Ring puckering of 3-methylenecyclopentene

Let x measure the puckering of the five-membered ring in 3-methylenecyclopentene (SMILES C=C1C=CCC1), as mass-weighted distance from planarity along a relaxed path, in units of 1.6 √u Å. In cm⁻¹, on the whole line,

H = −6.59 d²/dx² + V, V = −128x² + 166.8x⁴.

V was fitted to MP2/def2-TZVP energies for |x| ≤ 1.3 (rms error 2 cm⁻¹); the rounded numbers define H. Bound the lowest even and odd levels, E₀ and E₁, and their difference δ. All claims are about this model, not about experiment.

Bounds, including derived ones and any figure marked "at most", are rounded outwards (lower ones down, upper ones up). Widths, ratios and the percentage come from the printed numbers.

V has minima of −24.56 at x = ±0.619, with harmonic quantum 82.15. A tangent to V as a function of x² is an oscillator that lies under it:

V ≈ −28.45 + 9.7768x² + 166.8(x² − 0.413)².

Dropping the last term gives E₀ ≥ −20.5, from −28.45 + √(6.59·9.7768). That falls short of the best upper bound below by 83% of the zero-point energy, 24.13. The tangent at x² = 0.54 gives E₁ ≥ 6.9, from −48.64 + 3√(6.59·52.144).

Bazley and Fox keep part of what was dropped: R² ≥ RPR for any projector P. For that take

V = −1215.972 + 772.72x² + 166.8(x² − 2.7)².

Its oscillator has states |n⟩ at −1215.972 + 71.3598(2n + 1), and R = x² − 2.7 has ⟨n|R|n⟩ = 0.04617(2n + 1) − 2.7 and ⟨n + 2|R|n⟩ = 0.04617√((n + 1)(n + 2)). The rest of V is 166.8R². With P on the first N states of a given parity, only finitely many levels move. For N = 1, R|0⟩ = −2.654|0⟩ + 0.0653|2⟩, so the even block is

[30.125, −28.906; −28.906, −858.462],

with lowest eigenvalue at least −859.5; the first unmoved even level is −573.7. The smaller of the two bounds E₀, and is still below the tangent bound. Upper ends in the table are Ritz values in the same N + 1 states.

N | E₀ | E₁ | δ | width/final δ | time
1 | [−860, 11] | [−718, 49] | [−729, 909] | 60 | 10 ms
2 | [−576, 3] | [−435, 33] | [−438, 609] | 38 | 20 ms
3 | [−294, 1] | [−155, 28] | [−156, 322] | 17 | 8 ms
4 | [−21, 0] | [26.74, 27.09] | [26, 49] | 0.84 | 9 ms
5 | [−0.4283, −0.4246] | [27.033, 27.049] | [27.457, 27.478] | 0.00076 | 10 ms
6 | [−0.4277, −0.4254] | [27.0455, 27.0487] | [27.4709, 27.4764] | 0.00020 | 10 ms
7 | [−0.42559, −0.42546] | [27.048510, 27.048574] | [27.47397, 27.47417] | 7.3×10⁻⁶ | 10 ms
8 | [−0.42547360, −0.42547290] | [27.0485625, 27.0485672] | [27.474035, 27.474041] | 2.2×10⁻⁷ | 10 ms

The two brackets separate at N = 4. At N = 4 the lower bound on E₀ is off by at most 21 and the upper one by at most 0.43. The last row also gives E₂ in [85.549749, 85.549774] and E₃ in [152.56469, 152.56474]. Since E₀ < V(0) = 0, the ground state of 3-methylenecyclopentene dips at planarity; the higher eigenvalues of the last row's matrices show that exactly 1 level lies below the barrier. The splitting is 823.65 to 823.66 GHz. E₃ − E₂ is 2.4 times δ.

With the same V and other masses, and R chosen afresh for each:

change | kinetic coefficient | N | E₀ | δ | lower end/27.474035
D for H throughout | 4.44 | 8 | [−3.62924, −3.62923] | [18.238, 18.239] | 0.664
T for H throughout | 3.36 | 8 | [−5.43183, −5.43182] | [13.292, 13.293] | 0.484

Gaps and ratios use the printed bounds unless stated. Intermediate decimals and uncertified values are each rounded from full precision. The final bounds are the row N = 8, and the worked block is the row N = 1.